Beyond T2 with three-electron density matrices: hydroxyacetylene (HCCOH), (8e, 7o)

The model geometry is planar Cs, with these bond lengths in Å: C1–C2 1.21; C2–O 1.30; C1–H1 1.07; O–H2 0.98. Angles: C2–C1–H1 180°, C1–C2–O 180°, H2–O–C2 112°. H is the Coulomb Hamiltonian of 8 electrons in the 7 natural orbitals of a ¹A′ CASSCF/cc-pVDZ solution, with 7 inner orbitals (7 a′) kept full. This finite model is defined by its integrals in double precision, and its lower bounds say nothing about the continuum.

Orbitals (Cs labels; main atomic weights):
1 (a″): O 2pπ
2 (a′): σ(C1–C2); C1 2p 29%, C2 2s 27%, C2 2p 23%
3 (a″): π(C1–C2); C1 2p 56%, C2 2p 43%
4 (a′): in-plane π(C1–C2); C1 2p 51%, C2 2p 48%
5 (a′): in-plane π*(C1–C2); C 2p 96%
6 (a″): π*(C1–C2); C2 2p 50%, C1 2p 44%
7 (a′): σ*(C1–C2); C2 2s 44%, C1 2s 35%

The determinant Φ with occupations |2222000⟩ lies at −151.6764 hartree. E is H's lowest singlet eigenvalue, in millihartree (mEh) from there, and −E will be called the correlation energy. How much of the gap that the two-electron conditions leave do the four three-electron conditions close, and which of them matter?

Energy bounds are rounded outwards (lower ones down, upper ones up). The gaps and percentages that follow come from the printed numbers, except the last sentence's shares, which are rounded to add up to 100%.

⟨H⟩ is linear in the one- and two-electron density matrices (the moments), so its minimum under conditions that every state obeys is a lower bound, here certified in interval arithmetic. The minimizing moments are called the optimum. With annihilators a, occupations n = a†a and their total N, ⟨B†B⟩ ≥ 0 for any linear combination B of monomials aa (D), a†a† (Q) or a†a (G). For aaa (T1) or a†aa (T2), the three-electron terms cancel in ⟨B†B + BB†⟩ ≥ 0. The moments are spin-invariant, and obey the sum rules ⟨X(N − 8)⟩ = ⟨XS_z⟩ = 0 for X = 1 or a†a.

Full CI (254 ¹A′ functions) gives a state Ψ with the leading weights |2222000⟩ 0.935, |2211110⟩ 0.018, |2220200⟩ 0.015, |2202020⟩ 0.013, |2121101⟩ 0.0067, |2112011⟩ 0.0065. Ψ proves E ≤ −104.0078 and is numerically exact, so a lower bound's gap to that is its own slack. With two-electron moments alone:
conditions | E ≥ | gap | gap over −E | seconds
DQG | −109.33 | 5.3222 | 5.1% | 0.1
DQG+T1 | −106.96 | 2.9522 | 2.8% | 0.3
DQG+T1+T2 | −104.654 | 0.6462 | 0.62% | 2.0

T1 and T2 each ask only that a sum of two squares be positive. With three-electron moments as further unknowns, each square can be held positive alone: ⟨B†B⟩ ≥ 0 for B of type aaa (D3) and a†a†a† (Q3), which add up to T1, and a†aa (E3) and a†a†a (F3), which add up to T2. The sum rules, now also with X = a†a†aa, tie the 56 electron triples to the 28 pairs. The unknowns grow from 353 to 3,871, and the new conditions are matrices of these sizes, by spatial symmetry.
operators | a′ | a″
D3, Q3, spin 1/2 | 56 | 56
D3, Q3, spin 3/2 | 16 | 19
E3, F3, spin 1/2 | 172 | 171
E3, F3, spin 3/2 | 72 | 75

Each line below adds some of them to DQG+T1+T2. An eigenvalue is the least value of a condition's mean square over B with coefficients of norm 1, and the last column has those below −10⁻⁵ of the conditions left out, at the optimum found. That optimum is uncertified. Its three-electron moments do not enter ⟨H⟩ and need not be unique, so one violated inequality can sometimes be mended at no cost, even where the whole condition cannot.
added | E ≥ | gap over −E | share of the DQG+T1+T2 gap closed | seconds | eigenvalues
D3 and Q3 | −104.654 | 0.62% | 0% | 47 | E3 −0.0074, F3 −0.0079
E3 | −104.0595 | 0.050% | 92% | 45 | Q3 −0.00019, F3 −0.00029
F3 | −104.0499 | 0.040% | 93% | 44 | D3 −0.00012, E3 −0.00028
E3 and F3 | −104.0220 | 0.014% | 98% | 50 | –
all four | −104.0218 | 0.013% | 98% | 53 | –

With D3 and Q3, the optimum violates F3, for example on orbitals 2 [σ(C1–C2)], 3 [π(C1–C2)], 6 [π*(C1–C2)] and 7 [σ*(C1–C2)]. Take B₁ = a†₆↑a†₇↑a₃↓, B₂ = a†₂↑a†₆↑a₆↓ and B₃ = a†₂↑a†₃↑a₆↓.
rounded mean of | Ψ | optimum
B₁†B₁ = n₃↓(1−n₆↑)(1−n₇↑) = n₃↓ − n₃↓n₆↑ − n₃↓n₇↑ + n₃↓n₆↑n₇↑ | 0.95436 | 0.95357
B₂†B₂ = (1−n₂↑)(1−n₆↑)n₆↓ | 0.00237 | 0.00239
B₃†B₃ = (1−n₂↑)(1−n₃↑)n₆↓ | 0.00033 | 0.00017
B₁†B₂ = −(1−n₆↑)a†₂↑a†₃↓a₇↑a₆↓ | −0.04678 | −0.04809
B₁†B₃ = a†₃↓a₇↑a₆↑a†₂↑a†₃↑a₆↓ = −a†₂↑a†₃↑a†₃↓a₇↑a₆↓a₆↑ | −0.00135 | −0.00226
B₂†B₃ = −(1−n₂↑)n₆↓a†₃↑a₆↑ | 0.00007 | −0.00023
For B = B₁ + 16B₂ + 12B₃, the last column gives ⟨B†B⟩ = 0.95357 + 256×0.00239 + 144×0.00017 − 32×0.04809 − 24×0.00226 − 384×0.00023 = −0.09155, against 0.10612 in Ψ. T2 lets this pass, because the optimum's ⟨BB†⟩ is about 141, which makes up for it. Imposing this 3×3 block alone gains next to nothing.

With E3, the optimum violates F3, for example on orbitals 1 [O 2pπ], 2 [σ(C1–C2)] and 4 [in-plane π(C1–C2)]. For B = a†₁↓a†₄↑a₂↓, B†B = (1−n₁↓)n₂↓(1−n₄↑) = n₂↓ − n₁↓n₂↓ − n₂↓n₄↑ + n₁↓n₂↓n₄↑ has the mean 0.00001 in Ψ, but −0.00004 in that optimum. T2 lets this pass, because the optimum's ⟨BB†⟩ is about 0.0060, which makes up for it. Imposing this inequality alone gives E ≥ −104.0593, closing 0.4% of the gap of that rung.

With F3, the optimum violates E3, for example on orbitals 2 [σ(C1–C2)], 4 [in-plane π(C1–C2)], 5 [in-plane π*(C1–C2)], 6 [π*(C1–C2)] and 7 [σ*(C1–C2)]. Take B₁ = a†₆↓a₄↑a₂↓, B₂ = a†₆↓a₄↓a₂↑, B₃ = a†₆↓a₇↓a₅↑ and B₄ = a†₆↓a₇↑a₅↓.
rounded mean of | Ψ | optimum
B₁†B₁ = n₂↓n₄↑(1−n₆↓) = n₂↓n₄↑ − n₂↓n₄↑n₆↓ | 0.945931 | 0.945886
B₂†B₂ = n₂↑n₄↓(1−n₆↓) | 0.944246 | 0.944211
B₃†B₃ = n₅↑(1−n₆↓)n₇↓ | 0.003278 | 0.003267
B₄†B₄ = n₅↓(1−n₆↓)n₇↑ | 0.003192 | 0.003135
B₁†B₂ = (1−n₆↓)a†₂↓a†₄↑a₄↓a₂↑ | −0.002609 | −0.002608
B₁†B₃ = (1−n₆↓)a†₂↓a†₄↑a₇↓a₅↑ | −0.046950 | −0.046975
B₁†B₄ = (1−n₆↓)a†₂↓a†₄↑a₇↑a₅↓ | 0.027141 | 0.027123
B₂†B₃ = (1−n₆↓)a†₂↑a†₄↓a₇↓a₅↑ | 0.027218 | 0.027218
B₂†B₄ = (1−n₆↓)a†₂↑a†₄↓a₇↑a₅↓ | −0.046588 | −0.046601
B₃†B₄ = (1−n₆↓)a†₅↑a†₇↓a₇↑a₅↓ | −0.002609 | −0.002562
For B = 6B₁ − 7B₂ + 67B₃ − 97B₄, the last column gives ⟨B†B⟩ = 36×0.945886 + 49×0.944211 + 4489×0.003267 + 9409×0.003135 + 84×0.002608 − 804×0.046975 − 1164×0.027123 − 938×0.027218 − 1358×0.046601 + 12998×0.002562 = −0.152753, against 1.064066 in Ψ. T2 lets this pass, because the optimum's ⟨BB†⟩ is about 280, which makes up for it. Imposing this 4×4 block alone gains next to nothing.

The optima can be compared with Ψ. In this selection, n with no arrow counts both spins, and S is an orbital's spin.
rounded mean of | Ψ | all four | DQG+T1+T2 | DQG
n₁ | 2.000 | 2.000 | 2.000 | 1.999
n₂ | 1.981 | 1.981 | 1.981 | 1.978
n₃ | 1.944 | 1.944 | 1.943 | 1.940
n₄ | 1.942 | 1.942 | 1.940 | 1.937
n₅ | 0.058 | 0.058 | 0.059 | 0.063
n₆ | 0.056 | 0.056 | 0.057 | 0.060
n₇ | 0.020 | 0.020 | 0.021 | 0.024
a†₅↑a†₅↓a₄↓a₄↑ | −0.122 | −0.122 | −0.123 | −0.121
a†₆↑a†₆↓a₃↓a₃↑ | −0.118 | −0.118 | −0.119 | −0.116
a†₇↑a†₇↓a₂↓a₂↑ | −0.044 | −0.044 | −0.044 | −0.038
S₄·S₅ | −0.014 | −0.014 | −0.013 | −0.014
S₃·S₆ | −0.014 | −0.014 | −0.013 | −0.014

So −104.0218 ≤ E ≤ −104.0078. The three-electron conditions divide the gap by about 0.6462/0.0140 = 46, for 27 times the run time. What is left is the sum of the certificate's squares in Ψ. In the one found, before rounding, F3 holds 59%, E3 holds 40% and the others 1%.